Exact dimer ground states of a spin-½ chain with one dimer and a lone spin per cell

Each cell n ∈ ℤ has spins aₙ, bₙ and cₙ of length ½ (ħ = 1), in that order. With Tₙ = aₙ + bₙ,

H = D + λV, D = Σₙ 0.5 Tₙ², V = Σₙ [bₙ·Tₙ₊₁ + cₙ·Tₙ + aₙ₊₁·Tₙ].

Singlets on these dimers have energy 0. Bracket the range −λ₋ ≤ λ ≤ λ₊ in which no state is lower.

Bounds are rounded outwards (lower ones down, upper ones up), but values after ≈ are rounded to the nearest. Percentages come from the printed bounds.

If C is a spin, or a sum of spins, outside a dimer of total spin T, and has length at most ℓ, then −r T²/2 ≤ C·T ≤ ℓ T²/2, with r = 1 for ℓ = ½ and ℓ + 1 otherwise, the triplet being the worst case. H ≥ 0 as long as each dimer's term in D pays for its terms in λV.

For λ > 0, the terms of V, grouped by dimer, obey (bₙ₋₁ + cₙ + aₙ₊₁)·Tₙ ≥ −(5/2) Tₙ²/2, so λ₊ ≥ 2/5.

Any state with ⟨λV⟩ < 0 wins once |λ| > ⟨D⟩/|⟨V⟩|. Trial states that gained little or nothing are left out. As a product state that repeats every two cells, couple c₁ + a₂ (spin 1) with b₁ to total spin ½, pointing down, so that, for example, ⟨b₁·c₁⟩ = −1/2, ⟨cᶻ₁⟩ = −1/3 and ⟨bᶻ₁⟩ = 1/6; likewise c₂ + a₃ with b₂, pointing up. Per cell this has ⟨D⟩ = 29/36 and ⟨V⟩ = −7/4, so λ₊ ≤ 29/63 ≈ 0.4603. The best state of a finite run, with singlets and unpolarized lone spins elsewhere, gives λ₊ ≤ 0.4600 on a₁…c₃ (total spin ½), 0.4465 on a₁…b₄ (½) and 0.4394 on a₁…c₄ (0). Matrix-product states of bond dimension χ give λ₊ ≤ 0.8707/2.0605 ≤ 0.4226 (χ = 4), 0.7963/1.9257 ≤ 0.4136 (χ = 8) and 0.7837/1.8984 ≤ 0.4129 (χ = 16). Sharing each term among its copies in a cluster, equally or optimally, gives these lower bounds on λ₊:

best cluster tried of each length | equal shares | optimized | short of 0.4129 by | time
a₁…b₂ | 0.318 | 0.333 | 19% | 0.02 s
b₁…a₃ | 0.3999 | 0.3999 | 3.1% | 0.02 s
a₁…a₃ | 0.353 | 0.3999 | 3.1% | 0.03 s
b₁…c₃ | 0.353 | 0.3999 | 3.1% | 0.04 s
b₁…a₄ | 0.3999 | 0.3999 | 3.1% | 0.06 s
a₁…a₄ | 0.369 | 0.401 | 2.9% | 0.2 s
a₁…b₄ | 0.334 | 0.402 | 2.6% | 0.9 s
b₁…a₅ | 0.4049 | 0.4055 | 1.8% | 3 s

So 0.4055 ≤ λ₊ ≤ 0.4129. The lower bound comes from the row b₁…a₅, and the upper from the state with χ = 16, by separate certificates that are not printed.

For λ < 0, the terms of −V, grouped by dimer, obey −(bₙ₋₁ + cₙ + aₙ₊₁)·Tₙ ≥ −(3/2) Tₙ²/2, so λ₋ ≥ 2/3.

As a product state that repeats every cell, point a₁, b₁, c₁ up. Per cell this has ⟨D⟩ = 1 and ⟨V⟩ = 3/2, so λ₋ ≤ 2/3. So λ₋ = 2/3 exactly.